Lehmann's bounds on three ¹A₁ levels of two electrons on three charges 3/2 (isosceles triangle with apex angle 90°, R = 1 bohr)

Two electrons move in the continuum around fixed point charges: X(1) and X(3) are each a distance R from X(2), at an angle of 90°, where R = 1. In atomic units Ĥ = h₁ + h₂ + 1/r₁₂, with h = −∇²/2 − (3/2)/r_X(1) − (3/2)/r_X(2) − (3/2)/r_X(3). Energies omit the Coulomb energy among the centres, 2·(9/4)/1 + (9/4)/1.414 ≈ 6.091. The point group is C2v, with X(1) at (0, 0.71, −0.24), X(2) at (0, 0, 0.47) and X(3) at (0, −0.71, −0.24). In the sector ¹A₁ (totally symmetric), the levels are E₀ ≤ E₁ ≤ …, with each multiplet counted once. Enclose the lowest few together.

Energy bounds are rounded outwards (lower ones and ρ down, upper ones up), and certified gaps are rounded up. Heights above E₀ and their percentages come from the printed bounds.

The states of h below −0.47 are counted by the eigenvalues above 1 of its Birman–Schwinger kernel. Expanding that in 1518 Sturmians, with a bound on the rest, shows that eigenvalue number 31 is at most 0.959, so there are only 30: 13×a₁ + 7×b₂ + 7×b₁ + 3×a₂. Gaussian orbitals |i⟩ approximate those, and 5×a₁ + 2×b₂ + a₂ + 2×b₁ more allow for correlation. Bounds on their residuals prove h ≥ Σ eᵢ|i⟩⟨i| − 0.47(1 − P), where P projects on all 40. These are the main ones used below, with their radius about the centre of charge, their mean inverse distance from each kind of centre (which shows where they sit) and their e:

orbital | √⟨r²⟩ | ⟨1/r_X(1)⟩ | ⟨1/r_X(2)⟩ | e
1a₁ | 0.863 | 1.24 | 1.59 | −4.305
1b₂ | 1.23 | 1.27 | 0.89 | −2.761
2a₁ | 1.35 | 0.88 | 1.18 | −2.324
3a₁ | 2.2 | 0.56 | 0.66 | −1.595
4a₁ | 2.3 | 0.61 | 0.55 | −1.239
5a₁ | 2.7 | 0.44 | 0.47 | −1.066
6a₁ | 3.2 | 0.41 | 0.47 | −1.037

Without repulsion a configuration has its bare energy, the sum of its e. A state with an electron outside P is only known to lie above −4.305 − 0.47 = −4.775, a ceiling on every bound from these orbitals. Bazley's projection restores part of the repulsion: by Cauchy–Schwarz, 1/r₁₂ is at least the operator that is (Q r₁₂ Q)⁻¹ on a set Q of configurations and 0 elsewhere, so that replacement lowers every level.

Alone in Q, a configuration is lifted by 1/⟨r₁₂⟩, which is less than its true ⟨1/r₁₂⟩, while the others stay at their bare energies. The lowest few are:

sector | configuration | bare | ⟨r₁₂⟩ | bare + 1/⟨r₁₂⟩ | ⟨1/r₁₂⟩
¹A₁ | (1a₁)² | −4.305 − 4.305 = −8.610 | 1.110 | −7.71 | 1.17
¹A₁ | 1a₁ 2a₁ | −4.305 − 2.324 = −6.629 | 1.311 | −5.87 | 1.04
¹A₁ | 1a₁ 3a₁ | −4.305 − 1.595 = −5.900 | 2.201 | −5.45 | 0.631
¹A₁ | 1a₁ 4a₁ | −4.305 − 1.239 = −5.544 | 2.282 | −5.11 | 0.569
¹A₁ | (1b₂)² | −2.761 − 2.761 = −5.522 | 1.561 | −4.88 | 0.904
¹A₁ | 1a₁ 5a₁ | −4.305 − 1.066 = −5.371 | 2.654 | −4.99 | 0.464
¹A₁ | 1a₁ 6a₁ | −4.305 − 1.037 = −5.342 | 3.041 | −5.01 | 0.438

That projection supplies a ρ ≤ Eₙ. Take the lowest n Ritz functions ψ of K correlated Gaussians, with upper bounds λ and residuals r = (Ĥ − λ)ψ. If their matrix of (Ĥ − x)(Ĥ − ρ) has k negative eigenvalues, then at least k levels lie between x and ρ, so Eₙ₋ₖ > x. That is Lehmann's bound. Even with half its kinetic energy, h is certified to stay above −5.7. So with T the electrons' kinetic energy and any s > 0, Ĥ + c ≥ (T + s)/2 for c = 11.4 + s/2. Dividing the product by Ĥ + c gives a weighted bound, in which (ρ + c)μ takes the place of ‖r‖² when x is near λ, for a certified μ ≥ 2⟨r|(T + s)⁻¹|r⟩. For comparison, "one by one" estimates the gap from applying that to single functions from the top down, each taking as its ρ the better of the result for the level above and Bazley's bound on it.

¹A₁ has 18·19/2 (a₁⊗a₁) + 9·10/2 (b₂⊗b₂) + 9·10/2 (b₁⊗b₁) + 4·5/2 (a₂⊗a₂) = 271 configurations. With Q made from the lowest orbitals:

orbitals | size of Q | E₀ ≥ | E₁ ≥ | E₂ ≥ | E₃ ≥
1 | 1 | −7.710 | −6.629 | −5.900 | −5.544
2 | 2 | −7.690 | −6.629 | −5.900 | −5.544
3 | 4 | −7.676 | −5.900 | −5.859 | −5.544
4 | 5 | −7.672 | −5.900 | −5.859 | −5.544
6 | 12 | −7.650 | −5.853 | −5.420 | −5.371
9 | 18 | −7.647 | −5.847 | −5.415 | −5.371
13 | 34 | −7.642 | −5.826 | −5.412 | −5.125
30 | 153 | −7.632 | −5.817 | −5.394 | −5.098
35 | 202 | −7.622 | −5.786 | −5.392 | −5.091
40 | 271 | −7.573 | −5.761 | −5.359 | −5.085

Take n = 3, ρ = −5.085, s = 2 and c = 12.4. In brackets is each Ritz value's gap to its weighted lower bound, with both rounded outwards:

K | λ₀ | λ₁ | λ₂ | seconds
12 | −7.489 (0.287) | −5.654 (2.017) | −5.284 (1.603) | 0.8
24 | −7.509 (0.081) | −5.701 (0.409) | −5.324 (0.715) | 1.8
48 | −7.519 (0.016) | −5.715 (0.089) | −5.335 (0.152) | 4.6
96 | −7.5210 (0.0025) | −5.718 (0.015) | −5.337 (0.027) | 14
192 | −7.52132 (0.00029) | −5.7187 (0.0020) | −5.3380 (0.0035) | 47
384 | −7.521359 (0.000034) | −5.71879 (0.00025) | −5.33805 (0.00046) | 180

At K = 384, the certified gaps compare with the estimates from the matrix's diagonal alone:

level | ‖r‖²/(ρ − λ) | unweighted gap | μ(ρ + c)/(ρ − λ) | weighted gap | one by one
E₀ | 0.0814/2.436359 ≈ 0.033 | 0.034 | 1.13×10⁻⁵·7.315/2.436359 ≈ 3.4×10⁻⁵ | 0.000034 | 4.2×10⁻⁵
E₁ | 0.0891/0.63379 ≈ 0.14 | 0.15 | 2.07×10⁻⁵·7.315/0.63379 ≈ 0.00024 | 0.00025 | 0.00038
E₂ | 0.0871/0.25305 ≈ 0.34 | 0.35 | 1.53×10⁻⁵·7.315/0.25305 ≈ 0.00044 | 0.00046 | 0.00044

level | leading configurations (uncertified) | best enclosure | height above E₀
E₀ | (1a₁)² 97% | [−7.521393, −7.521359] | —
E₁ | 1a₁ 2a₁ 91% | [−5.71904, −5.71879] | [1.802319, 1.802603] (±0.0079%)
E₂ | 1a₁ 3a₁ 90%, 1a₁ 7a₁ 6% | [−5.33851, −5.33805] | [2.182849, 2.183343] (±0.011%)